8 to 33 fermions held together by springs and a Gaussian core

N identical fermions move in the three-dimensional continuum at zero total momentum, with H = Σpᵢ²/2m + Σv(rᵢⱼ) over all pairs and v(r) = r² + 8 exp(−(r/0.5)²). Units are ħ = m = 1. They have three spin states. Bound the bottom E of the spectrum when these hold 3 + 3 + 2, 3 + 3 + 3, 6 + 6 + 6 or 11 + 11 + 11 particles.

Bounds are rounded outwards (lower ones down, upper ones up), with each boson energy in the summary rounded up. Gaps come from the printed numbers.

Pairs. At zero total momentum H is the sum over pairs of ap² + v with a = 2/N (Hall–Post), so an even pair is above that operator's lowest even level, and an odd pair above its lowest odd one. Even pairs outnumber odd ones by at most Σ(column − row) over the Young diagram whose columns are the spin populations.
Stars. H is also half the sum, over each choice of a central particle, of the others moving independently around it in ap² + v with a = 1/(N − 1) (Lévy-Leblond). They must fill its levels by Pauli's rule. Let Fₙ be the sum of the lowest n states; labels such as 1p count the levels within a partial wave. A spin state with n particles then contributes [(N − n)Fₙ + nFₙ₋₁]/2.
Upper bounds come from determinants of oscillator orbitals, the lowest being exp(−r²/2s), filled in the order x, y, z, xx, xy, xz, yy, …. With Q quanta, their internal kinetic energy is (Q + (3/2)(N − 1))/2s, and their potential energy is a sum of Talmi integrals Iₖ, the means of v in the densities r²ᵏ exp(−r²/2s). As v is convex in r², any tangent α + λr² lies below it, and that solvable problem bounds E from the same side (envelope theory).

N = 3 + 3 + 2. At a = 1/4 the even and odd levels are at least 2.324 and 2.845. The diagram gives 0, so at least 14 of the 28 pairs are odd, and E ≥ 14 × 2.324 + 14 × 2.845 ≥ 72.36. At a = 1/7 the lowest states are at or above 2.041 (1s) and 2.351 (1p ×3), so E ≥ 5 F₃ + 6 F₂ + F₁ = 5 × 6.743 + 6 × 4.392 + 1 × 2.041 ≥ 62.10. The determinant has Q = 5 and ⟨H⟩ = 7.75/s + 12I₀ + 12I₁ + 4I₂. At s = 0.35, I₀, I₁, … ≈ 2.12998, 2.03420, 2.52479, so ⟨H⟩ ≈ 22.143 + 60.069 and E ≤ 82.22. The tangent at r = 1.12 has α ≈ 0.3187 and λ ≈ 0.7881, so E ≥ 28α + 15.5√(16λ) ≥ 63.96.

N = 3 + 3 + 3. At a = 2/9 the even and odd levels are at least 2.258 and 2.726. The diagram gives 0, so at least 18 of the 36 pairs are odd, and E ≥ 18 × 2.258 + 18 × 2.726 ≥ 89.71. At a = 1/8 the lowest states are at or above 1.985 (1s) and 2.257 (1p ×3), so E ≥ 9 F₃ + 4.5 F₂ = 9 × 6.499 + 4.5 × 4.242 ≥ 77.58. The determinant has Q = 6 and ⟨H⟩ = 9/s + 15I₀ + 15I₁ + 6I₂. At s = 0.338, I₀, I₁, … ≈ 2.1362, 1.9930, 2.4478, so ⟨H⟩ ≈ 26.627 + 76.625 and E ≤ 103.26. The tangent at r = 1.11 has α ≈ 0.34328 and λ ≈ 0.76838, so E ≥ 36α + 18√(18λ) ≥ 79.29.

N = 6 + 6 + 6. At a = 1/9 the even and odd levels are at least 1.937 and 2.180. The diagram gives −27, so at least 90 of the 153 pairs are odd, and E ≥ 63 × 1.937 + 90 × 2.180 ≥ 318.2. At a = 1/17 the lowest states are at or above 1.723 (1s), 1.853 (1p ×3) and 2.095 (1d ×5), so E ≥ 18 F₆ + 9 F₅ = 18 × 11.472 + 9 × 9.377 ≥ 290.8. The determinant has Q = 21 and ⟨H⟩ = 23.25/s + (2691/64)I₀ + (1131/16)I₁ + (381/32)I₂ + (303/16)I₃ + (603/64)I₄. At s = 0.26, I₀, I₁, … ≈ 2.2600, 1.7805, 1.9760, 2.3907, 2.8764, so ⟨H⟩ ≈ 89.42 + 316.79 and E ≤ 406.3. The tangent at r = 1.06 has α ≈ 0.4910 and λ ≈ 0.6425, so E ≥ 153α + 46.5√(36λ) ≥ 298.7.

N = 11 + 11 + 11. At a = 2/33 the even and odd levels are at least 1.731 and 1.866. The diagram gives −132, so at least 330 of the 528 pairs are odd, and E ≥ 198 × 1.731 + 330 × 1.866 ≥ 958.5. At a = 1/32 the lowest states are at or above 1.564 (1s), 1.634 (1p ×3), 1.768 (1d ×5) and 1.957 (1f ×7), so E ≥ 33 F₁₁ + 16.5 F₁₀ = 33 × 19.220 + 16.5 × 17.263 ≥ 919.0. The determinant has Q = 54 and ⟨H⟩ = 51/s + ⟨V⟩. At s = 0.211, ⟨H⟩ ≈ 241.7 + 1074.1 and E ≤ 1315.8. The tangent at r = 1.03 has α ≈ 0.6022 and λ ≈ 0.5406, so E ≥ 528α + 102√(66λ) ≥ 927.2.

Summary. The first bound puts every pair in the even level. The gap is between the best lower bound and the upper one, relative to the trial state's kinetic energy.
N | no Pauli rule | parity | stars | envelope | upper bound | gap
3 + 3 + 2 | 65.07 | 72.36 | 62.10 | 63.96 | 82.22 | 45% (parity)
3 + 3 + 3 | 81.28 | 89.71 | 77.58 | 79.29 | 103.26 | 51% (parity)
6 + 6 + 6 | 296.3 | 318.2 | 290.8 | 298.7 | 406.3 | 99% (parity)
11 + 11 + 11 | 913.9 | 958.5 | 919.0 | 927.2 | 1315.8 | 148% (parity)
Subtracting the energy of a Gaussian state of as many bosons proves that antisymmetry costs at least 72.36 − 72.17 = 0.19 for N = 8; for the rest it proves nothing.